Anticommutation bounds for the Kitaev model in a field on a pair of butterflies linked at the wing tips

With Pauli matrices X, Y, Z on 8 sites, H is the sum of
2XᵢXⱼ on i–j = 1–2, 3–7, 4–8, 5–6
2YᵢYⱼ on i–j = 1–3, 2–4, 5–8, 6–7
3ZᵢZⱼ on i–j = 1–4, 2–3, 5–7, 6–8
−Zᵢ on every site
Bound its lowest eigenvalue E₀.

Bounds, including those on the stars' eigenvalues, are rounded outwards (lower ones down, upper ones up). Percentages come from the printed bounds.

The 20 terms alone give E₀ ≥ −8×2 − 4×3 − 8×1 = −36. If strings P anticommute in pairs, (Σ cP)² = Σ c². Split H into such groups, and add up their minima:
  2X₁X₂ + 2Y₂Y₄ + 3Z₁Z₄ ≥ −√17
  2X₃X₇ + 2Y₁Y₃ + 3Z₂Z₃ ≥ −√17
  2X₄X₈ + 2Y₅Y₈ + 3Z₆Z₈ ≥ −√17
  2X₅X₆ + 2Y₆Y₇ + 3Z₅Z₇ ≥ −√17
  the 8 terms left, one by one, ≥ −8
So E₀ ≥ −4×√17 − 8×1 ≥ −24.493.

Halving some terms between two groups does better:
  X₁X₂ + Y₁Y₃ − Z₁ ≥ −√3
  X₁X₂ + Y₂Y₄ − Z₂ ≥ −√3
  X₃X₇ + Y₁Y₃ + 3Z₂Z₃ ≥ −√11
  X₃X₇ + Y₆Y₇ + 3Z₅Z₇ ≥ −√11
  X₄X₈ + Y₂Y₄ + 3Z₁Z₄ ≥ −√11
  X₄X₈ + Y₅Y₈ − Z₈ ≥ −√3
  X₅X₆ + Y₅Y₈ + 3Z₆Z₈ ≥ −√11
  X₅X₆ + Y₆Y₇ − Z₆ ≥ −√3
  the 4 terms left, one by one, ≥ −4
So E₀ ≥ −4×√3 − 4×√11 − 4×1 ≥ −24.195.

Or split H into stars, each with the field on a site and half of each of its bonds. Their lowest eigenvalues are at least −2.873 for {1…8}, so E₀ ≥ −22.984.

From above, take a stabilizer state with Z₁ = Z₃ = Z₆ = Z₇ = +1 and Z₁Z₄ = Z₂Z₃ = Z₅Z₇ = Z₆Z₈ = −1. Then Z₂ = Z₂Z₃·Z₃ = −1 (frustrated), Z₄ = Z₁Z₄·Z₁ = −1 (frustrated), Z₅ = Z₅Z₇·Z₇ = −1 (frustrated) and Z₈ = Z₆Z₈·Z₆ = −1 (frustrated). The other 8 terms average 0, as each anticommutes with one of these (X₁X₂ with Z₁, X₃X₇ with Z₃, X₄X₈ with Z₁Z₄, X₅X₆ with Z₆, Y₁Y₃ with Z₁, Y₂Y₄ with Z₁Z₄, Y₅Y₈ with Z₅Z₇, Y₆Y₇ with Z₆). So E₀ ≤ −4×3 − 4×1 + 4×1 = −12.

Diagonalization certifies −15.95629 ≤ E₀ ≤ −15.95628. Relative to that upper bound, the groups are 52% off, the stars 44% and the stabilizer state 25%. A moment bound minimizes ⟨H⟩ requiring only ⟨O†O⟩ ≥ 0, for O in the span of 1 and:
  the 24 single Paulis (32 moments after symmetry): E₀ ≥ −28.001, 75% off
  the 20 terms, knowing only which anticommute (Lovász): E₀ ≥ −22.979, 44% off
  the terms, with their true products (48 moments): E₀ ≥ −17.143, 7.4% off
  + all strings on a site or bond (369 moments, 0.3 s): E₀ ≥ −16.270, 2.0% off
  + products of touching terms (467 moments, 0.4 s): E₀ ≥ −16.008, 0.32% off
  + products of any two terms (959 moments, 5 s): E₀ ≥ −15.95631, <0.001% off

Uncertified means of each type of term:
term | Lovász | last relaxation | a ground state
XX | −0.348 | −0.350 | −0.350
YY | −0.348 | −0.523 | −0.523
ZZ | −0.870 | −0.693 | −0.693
Z | 0.870 | 0.082 | 0.082